The monomer–dimer gas on the checkerboard lattice with two types of bond

The infinite checkerboard lattice has sites A and B in each cell (r₁,r₂). With a bare letter meaning cell 0, the bonds of type 1 are the translates of A–A(1,0), A–B(1,0), A–B(0,−1) and B–B(0,1); those of type 2 are the translates of A–B and A–B(1,−1). Dimers cover bonds, no two sharing a site, with activity 3z on type 1 and z on type 2, where z = 1/2. Bound the pressure p = lim (ln Z)/N per site.

Bounds are rounded outwards (lower ones down, upper ones up). Gaps and percentages come from the printed numbers.

By Heilmann–Lieb the matching polynomial's roots are real, with squares x ≤ 4×13 = 52, as a path continues along bonds of total weight at most 13. So p is the mean of g(x) = ½ ln(1 + (1/2)x), whose derivatives alternate in sign. By Godsil, ⟨xᵏ⟩ counts closed walks of length 2k on the tree of self-avoiding paths, each outward step weighted by its activity over z.

From any site, the paths of 1, 2, … steps weigh 14, 158, 1682, 17570, 183434, and the closed walks of 2, 4, … steps 14, 14² + 4×3×11 + 2×13 = 354, 14³ + 2×14×158 + 4×3×11² + 2×13² + 1682 = 10640, then 347554 and 11925744.
With four rings of 3 bonds per cell, of total weight 36, the mean first departs from that on the tree of all non-reversing paths at k = 3: 10748 − 6×36/2 = 10640.

For k = 0, 1, …, the moments mₖ = ⟨xᵏ⟩ begin 1, 14, 354, 10640, 347554, 11925744, 422780280, 15339792048. The means of (52 − x)xᵏ begin 38, 374, 7768, 205726, 6147064, 197358408.

A Gauss, Radau or Lobatto rule replaces the spectrum by a few weighted nodes with the same moments up to order K, fixing none, one or both ends of x's range as nodes. The others are the roots of a polynomial that is orthogonal under the weight which vanishes at those ends. The rule integrates a Hermite interpolant of g, whose remainder has one sign, so rules with a node at 0 give lower bounds and the others upper bounds.
K = 1: Lobatto gives (19/26) g(0) + (7/26) g(52), so p ≥ 0.443.
   Gauss gives g(14), so p ≤ 1.040.
K = 2: Radau gives (79/177) g(0) + (98/177) g(177/7), so p ≥ 0.723.
   Radau gives (722/801) g(187/19) + (79/801) g(52) ≈ 0.802 + 0.163, so p ≤ 0.965.
K = 3: Lobatto gives 0.3845 g(0) + 0.5766 g(3884/187) + 0.03893 g(52) ≈ 0 + 0.701 + 0.064, so p ≥ 0.765.
   Gauss, from the roots of 79x² − 2842x + 11822, gives 0.6512 g(4.800) + 0.3488 g(31.17) ≈ 0.3985 + 0.4898, so p ≤ 0.889.
K = 4: Radau, from the roots of 5911x² − 274799x + 2456129, gives 0.28559 g(0) + 0.47386 g(12.07) + 0.24055 g(34.42) ≈ 0 + 0.462 + 0.349, so p ≥ 0.811.
   Radau, from the roots of 38827x² − 1228089x + 4149925, gives 0.5915 g(3.847) + 0.3930 g(27.78) + 0.01549 g(52) ≈ 0.317 + 0.531 + 0.026, so p ≤ 0.874.
K = 5: Lobatto, from the roots of x² − 42.225x + 326.95, gives 0.2588 g(0) + 0.4519 g(10.21) + 0.2831 g(32.01) + 0.006207 g(52) ≈ 0 + 0.409 + 0.401 + 0.010, so p ≥ 0.820.
   Gauss, from the roots of 3751x³ − 214362x² + 2996883x − 5982854, gives 0.4705 g(2.387) + 0.35456 g(18.356) + 0.17494 g(36.405) ≈ 0.1848 + 0.4113 + 0.2585, so p ≤ 0.855.

Gaps are relative to the last row's midpoint, p ≈ 0.840, and K = 9 is skipped.
K | p ≥ | p ≤ | gap/p
6 | 0.831 | 0.851 | 2.4%
7 | 0.834 | 0.845 | 1.3%
8 | 0.8374 | 0.8437 | 0.75%
10 | 0.8392 | 0.8415 | 0.27%
These rules and 10 exact moments took 0.5 s. The Mayer series begins 7/2 − 177/8 + 665/3 − 173777/64 ≈ −2512, with growing terms. At K = 8, knowing only x ≤ 104 gives p ≤ 0.8444, and having no ceiling p ≤ 0.8450, which multiply the gap by 1.1 and 1.2.

The covered share of the sites is ρ = ⟨zx/(1 + zx)⟩. Its derivatives in x alternate too, and the rules without the top node are Padé approximants. These are the first few.
ρ ≤ 14z/(1 + 14z) = 0.8750
ρ ≥ 98z/(7 + 177z) ≥ 0.5130
ρ ≤ (1106z + 11822z²)/(79 + 2842z + 11822z²) ≤ 0.7875
ρ ≥ (82754z + 1754692z²)/(5911 + 274799z + 2456129z²) ≥ 0.6338
ρ ≤ (52514z + 1673214z² + 5982854z³)/(3751 + 214362z + 2996883z² + 5982854z³) ≤ 0.7416
K = 10 gives 0.698 ≤ ρ ≤ 0.710. The Bethe approximation, which ignores rings, gives p ≈ 0.8424, and that lies 0.11% of p above the upper bound.